Weighted Anderson clusters for a spin-½ Heisenberg strip with three sites, one triangle and two squares per cell

Each cell n ∈ ℤ has spins aₙ, bₙ and cₙ of length ½ (ħ = 1), and

H = Σₙ [aₙ·bₙ + aₙ·cₙ + aₙ·bₙ₊₁ + bₙ·cₙ + bₙ·aₙ₊₁ + cₙ·aₙ₊₂].

Bound the ground-state energy per cell, e, by sharing each coupling among its copies in a finite cluster, equally and then optimally.

Gaps come from the printed, rounded bounds.

If the translates of K add up to H, then e is at least K's lowest level. All bounds are verified and rounded outwards. On the consecutive sites c₁, a₂, b₂, c₂, a₃, b₃ (written c₁…b₃), equal shares give

K = (1/2) (a₂·b₂ + a₃·b₃) + a₂·c₂ + a₂·b₃ + b₂·c₂ + b₂·a₃ + c₁·a₃.

The sectors of K begin at −(7 + √7)/4 ≈ −2.4114 for total spin 0 (5 multiplets), −2.003 for 1 (9), −0.5 for 2 (5) and 1.5 for 3 (1). So e ≥ −2.412.

On b₁…b₃, equal shares give

K = (1/2) (a₂·b₂ + a₃·b₃ + b₁·c₁ + b₂·c₂ + b₁·a₂ + b₂·a₃) + a₂·c₂ + a₂·b₃ + c₁·a₃.

The sectors of K begin at −2.120 for total spin ½ (14 multiplets), −1.897 for 3/2 (14), −0.486 for 5/2 (6) and 1.5 for 7/2 (1). So e ≥ −2.120.

The lowest multiplet has ⟨a₂·b₂⟩ = 0.08 and ⟨a₃·b₃⟩ = −0.04; ⟨b₁·c₁⟩ = −0.36 and ⟨b₂·c₂⟩ = −0.42; ⟨b₁·a₂⟩ = −0.19 and ⟨b₂·a₃⟩ = −0.37. To first order, moving part of a positive coupling to a copy with a higher mean raises the level. Optimizing and rounding gives

K = 0.75 a₂·b₂ + 0.25 a₃·b₃ + a₂·c₂ + a₂·b₃ + 0.65 b₁·c₁ + 0.35 b₂·c₂ + 0.75 b₁·a₂ + 0.25 b₂·a₃ + c₁·a₃.

The sectors of K begin at −2.0464 for total spin ½, −2.039 for 3/2, −0.730 for 5/2 and 1.5 for 7/2. So e ≥ −2.047. This cluster's −2.045 in the table below uses the shares before rounding.

Matrix-product states of bond dimension χ give e ≤ −1.303 (χ = 2), −1.495 (χ = 4), −1.590 (χ = 8), −1.606 (χ = 16), −1.614 (χ = 32) and −1.616 (χ = 48). For 12 of the 23 clusters tried, picked by their results, the table has the lower bound with equal shares, that level's total spin, and the bound with optimized shares. A gap is the distance to −1.616 as a fraction of |e| ≈ 1.616.

cluster | spins | states | equal shares | total spin | gap | optimized | gap | time
c₁…b₃ | 6 | 64 | −2.412 | 0 | 49% | −2.384 | 48% | 0.03 s
b₁…b₃ | 7 | 128 | −2.120 | ½ | 31% | −2.045 | 27% | 0.04 s
a₁…b₃ | 8 | 256 | −1.985 | 1 | 23% | −1.956 | 21% | 0.07 s
c₁…b₄ | 9 | 512 | −1.834 | ½ | 13% | −1.763 | 9.1% | 0.1 s
a₁…a₄ | 10 | 1024 | −2.006 | 0 | 24% | −1.931 | 19% | 0.3 s
b₁…b₄ | 10 | 1024 | −1.882 | 1 | 16% | −1.751 | 8.4% | 0.2 s
c₁…c₄ | 10 | 1024 | −1.862 | 1 | 15% | −1.758 | 8.8% | 0.2 s
a₁…b₄ | 11 | 2048 | −1.888 | ½ | 17% | −1.732 | 7.2% | 0.3 s
c₁…b₅ | 12 | 4096 | −1.821 | 0 | 13% | −1.717 | 6.3% | 0.5 s
b₁…b₅ | 13 | 8192 | −1.819 | ½ | 13% | −1.701 | 5.3% | 0.8 s
a₁…b₅ | 14 | 16384 | −1.790 | 1 | 11% | −1.684 | 4.2% | 3 s
c₁…a₆ | 14 | 16384 | −1.786 | 1 | 11% | −1.689 | 4.5% | 3 s

So −1.684 ≤ e ≤ −1.616. The lower bound comes from the row a₁…b₅, by a separate certificate that is not printed. Optimized, c₁…b₄ already beats the −1.786 of 14 spins with equal shares.

On a₁…b₅, the rounded shares below, listed from left to right, prove e ≥ −1.688. This cluster's −1.684 in the table above uses the shares before rounding. At the optimum, some state of the lowest level gives all copies of a term one mean. The means are uncertified.

term | copies' means at equal shares | new shares | common mean at the optimum | trial state
aₙ·bₙ | −0.02, −0.06, 0.02, 0.04, −0.09 | 0.1, 0.21, 0.34, 0.26, 0.09 | 0.047 | 0.075
aₙ·cₙ | −0.37, −0.30, −0.24, −0.20 | 0.06, 0.18, 0.45, 0.31 | −0.272 | −0.286
aₙ·bₙ₊₁ | −0.56, −0.41, −0.28, −0.35 | 0.14, 0.12, 0.43, 0.31 | −0.387 | −0.360
bₙ·cₙ | −0.18, −0.13, −0.18, −0.47 | 0.12, 0.39, 0.32, 0.17 | −0.358 | −0.358
bₙ·aₙ₊₁ | −0.44, −0.32, −0.32, −0.35 | 0.05, 0.51, 0.38, 0.06 | −0.342 | −0.352
cₙ·aₙ₊₂ | −0.47, −0.45, −0.56 | 0.42, 0.46, 0.12 | −0.372 | −0.336

Periodic rings have the uncertified energies per cell −1.4925 for 3 cells (above [−1.684, −1.616]), −1.6946 for 4 (below) and −1.4990 for 5 (above).

With coupling J on cₙ·aₙ₊₂, the cluster b₁…b₃ has these rounded best shares. The upper bounds use χ ≤ 16.

J | equal-share bound | shares of aₙ·bₙ | bₙ·cₙ | bₙ·aₙ₊₁ | e ≥ | e ≤
0.25 | −1.878 | 0.8, 0.2 | 0.5, 0.5 | 1, 0 | −1.692 | −1.419
0.5 | −1.913 | 0.7, 0.3 | 0.6, 0.4 | 1, 0 | −1.778 | −1.467
1.5 | −2.442 | 0.7, 0.3 | 0.65, 0.35 | 0.65, 0.35 | −2.369 | −1.797
2 | −2.796 | 0.68, 0.32 | 0.68, 0.32 | 0.56, 0.44 | −2.706 | −2.034